Handy–Bessis bounds for a planar rotor in the potential −8 cos φ + 5 cos 2φ

A planar rotor has H = n² + V in units of its rotational constant, with V = −8 cos φ + 5 cos 2φ and n = −i d/dφ on functions of period 2π. V has local minima of −6.60 at φ ≈ ±1.16; a local maximum of −3.00 at φ = 0; a local maximum of 13.0 at φ = π. Bound the lowest level, E₀.

Bounds, including derived ones, are rounded outwards (lower ones down, upper ones up). Widths come from the printed numbers.

The lowest state has no node, so cₜ = ∫ψ cos tφ dφ are the moments of a positive measure. For a test function h, (H − E)h = R with
  R = −h″ + (−8 cos φ + 5 cos 2φ − E)h.
At E = E₀, ∫Rψ dφ = 0. Taking h = cos tφ gives
  2.5cₜ₊₂ − 4cₜ₊₁ + [t² − E]cₜ − 4cₜ₋₁ + 2.5cₜ₋₂ = 0
With c₀ = 1, in terms of E and c₁,
  c₂ = 0.2E + 1.6c₁
  c₃ = 1.6 + 0.32E + 1.16c₁ + 0.4Ec₁
  c₄ = 1.56 + 0.192E + 0.08E² + 0.896c₁ + 1.28Ec₁
  c₅ = (−2040 + 72E + 160E² − 739c₁ + 670Ec₁ + 100E²c₁)/625
  c₆ = (−39520 − 339E − 80E² + 100E³ − 23032c₁ − 17120Ec₁ + 2400E²c₁)/3125

Their Toeplitz matrix must be positive. Where that fails, some h has R > 0, which the integral above forbids at E₀. At E = −4.8,
  h = 720 + 520 cos φ − 100 cos 2φ − 200 cos 3φ + cos 4φ
  h″ = −520 cos φ + 400 cos 2φ + 1800 cos 3φ − 16 cos 4φ
  R = 1126 − 1544 cos φ + 1442.5 cos 2φ − 1064 cos 3φ + 570.8 cos 4φ − 504 cos 5φ + 2.5 cos 6φ
R is positive, with minimum 16 at φ ≈ ±1.25. As h > 0 too, the local energy E + R/h exceeds E, and E₀ > −4.8 (Barta).
At E = −4.5,
  h = 1712 + 1580 cos φ − 440 cos 2φ − 440 cos 3φ − 30 cos 4φ + 40 cos 5φ + cos 6φ
  h″ = −1580 cos φ + 1760 cos 2φ + 3960 cos 3φ + 480 cos 4φ − 1000 cos 5φ − 36 cos 6φ
  R = 284 − 396 cos φ + 185 cos 2φ − 10 cos 3φ − 112.5 cos 4φ + 196 cos 5φ − 194.5 cos 6φ + 96 cos 7φ + 2.5 cos 8φ
R is positive, with minimum 6.7 at φ ≈ ±1.10. Also h > 0, so E₀ > −4.5.
At E = −4,
  h = −300 − 400 cos φ + 60 cos 2φ + 100 cos 3φ + cos 4φ
  h″ = 400 cos φ − 240 cos 2φ − 900 cos 3φ − 16 cos 4φ
  R = 550 − 590 cos φ + 182.5 cos 2φ + 56 cos 3φ − 230 cos 4φ + 246 cos 5φ + 2.5 cos 6φ
R is positive, with minimum 30 at φ ≈ ±0.526. Here h changes sign at φ ≈ ±2.17. Kept only where h < 0, so that hR < 0, the test function is a trial state of energy below E, so E₀ < −4.
At E = −4.44,
  h = −1620 − 1610 cos φ + 420 cos 2φ + 430 cos 3φ + 35 cos 4φ − 40 cos 5φ − cos 6φ
  h″ = 1610 cos φ − 1680 cos 2φ − 3870 cos 3φ − 560 cos 4φ + 1000 cos 5φ + 36 cos 6φ
  R = 297.2 − 428.4 cos φ + 252.3 cos 2φ − 165.8 cos 3φ + 202.9 cos 4φ − 238.6 cos 5φ + 207.06 cos 6φ − 96 cos 7φ − 2.5 cos 8φ
R is positive, with minimum 5.4 at φ ≈ ±0.744. Here h changes sign at φ ≈ ±2.79, so E₀ < −4.44.
The table has the best bounds found as more moments are used, each with an exactly checked h. Diagonalization guides the search for E. The interval's width is relative to the first excitation energy, E₁ − E₀ ≈ 0.767.

moments up to | largest parity block | E₀ | width | seconds
harmonic 2 | 2 | [−6.61, 13.08] | 26 | 0.03
harmonic 4 | 3 | [−5.63, −2.42] | 4.2 | 0.03
harmonic 6 | 4 | [−4.72, −4.14] | 0.76 | 0.03
harmonic 8 | 5 | [−4.492, −4.451] | 0.053 | 0.04
harmonic 10 | 6 | [−4.4718, −4.4703] | 0.0020 | 0.04
harmonic 12 | 7 | [−4.471113, −4.471084] | 3.8×10⁻⁵ | 0.05
harmonic 14 | 8 | [−4.47109870, −4.47109836] | 4.4×10⁻⁷ | 0.06

E₀ is concave in the coefficient of cos φ in V, with slope ⟨cos φ⟩. The same method gives E₀ ≥ −4.58620136 at −8.2 and E₀ ≥ −4.35833552 at −7.8. The chords to E₀ ≤ −4.47109836 at −8 put ⟨cos φ⟩ in [0.563, 0.576], and diagonalization gives 0.570.

Let E* be the lowest level for V = −4 cos φ + 5 cos 2φ. With test functions h,
  R = −h″ + (−4 cos φ + 5 cos 2φ − E)h
  2.5cₜ₊₂ − 2cₜ₊₁ + [t² − E]cₜ − 2cₜ₋₁ + 2.5cₜ₋₂ = 0
  c₂ = 0.2E + 0.8c₁
  c₃ = 0.8 + 0.16E − 0.76c₁ + 0.4Ec₁
  c₄ = −0.36 − 0.192E + 0.08E² − 1.088c₁ + 0.64Ec₁
At E = −2.78,
  h = 282 + 142 cos φ − 190 cos 2φ − 60 cos 3φ + 20 cos 4φ + 7 cos 5φ − cos 6φ
  h″ = −142 cos φ + 760 cos 2φ + 540 cos 3φ − 320 cos 4φ − 175 cos 5φ + 36 cos 6φ
  R = 24.96 − 6.24 cos φ + 7.8 cos 2φ + 5.7 cos 3φ + 4.1 cos 4φ + 6.46 cos 5φ − 2.78 cos 6φ + 19.5 cos 7φ − 2.5 cos 8φ
R is positive, with minimum 2.9 at φ ≈ ±0.532. Also h > 0, so E* > −2.78.
At E = −2.68,
  h = −213 − 113 cos φ + 150 cos 2φ + 47 cos 3φ − 15 cos 4φ − 6 cos 5φ + cos 6φ
  h″ = 113 cos φ − 600 cos 2φ − 423 cos 3φ + 240 cos 4φ + 150 cos 5φ − 36 cos 6φ
  R = 30.16 − 28.84 cos φ + 31.5 cos 2φ − 18.54 cos 3φ + 15.3 cos 4φ − 20.58 cos 5φ + 13.18 cos 6φ − 17 cos 7φ + 2.5 cos 8φ
R is positive, with minimum 0.52 at φ ≈ ±1.68. Here h < 0, so the local energy E + R/h is below E, and E* < −2.68.
Moments up to harmonic 14 put E* in [−2.7280154, −2.7280131], and E* − E₀ in [1.74308296, 1.74308560].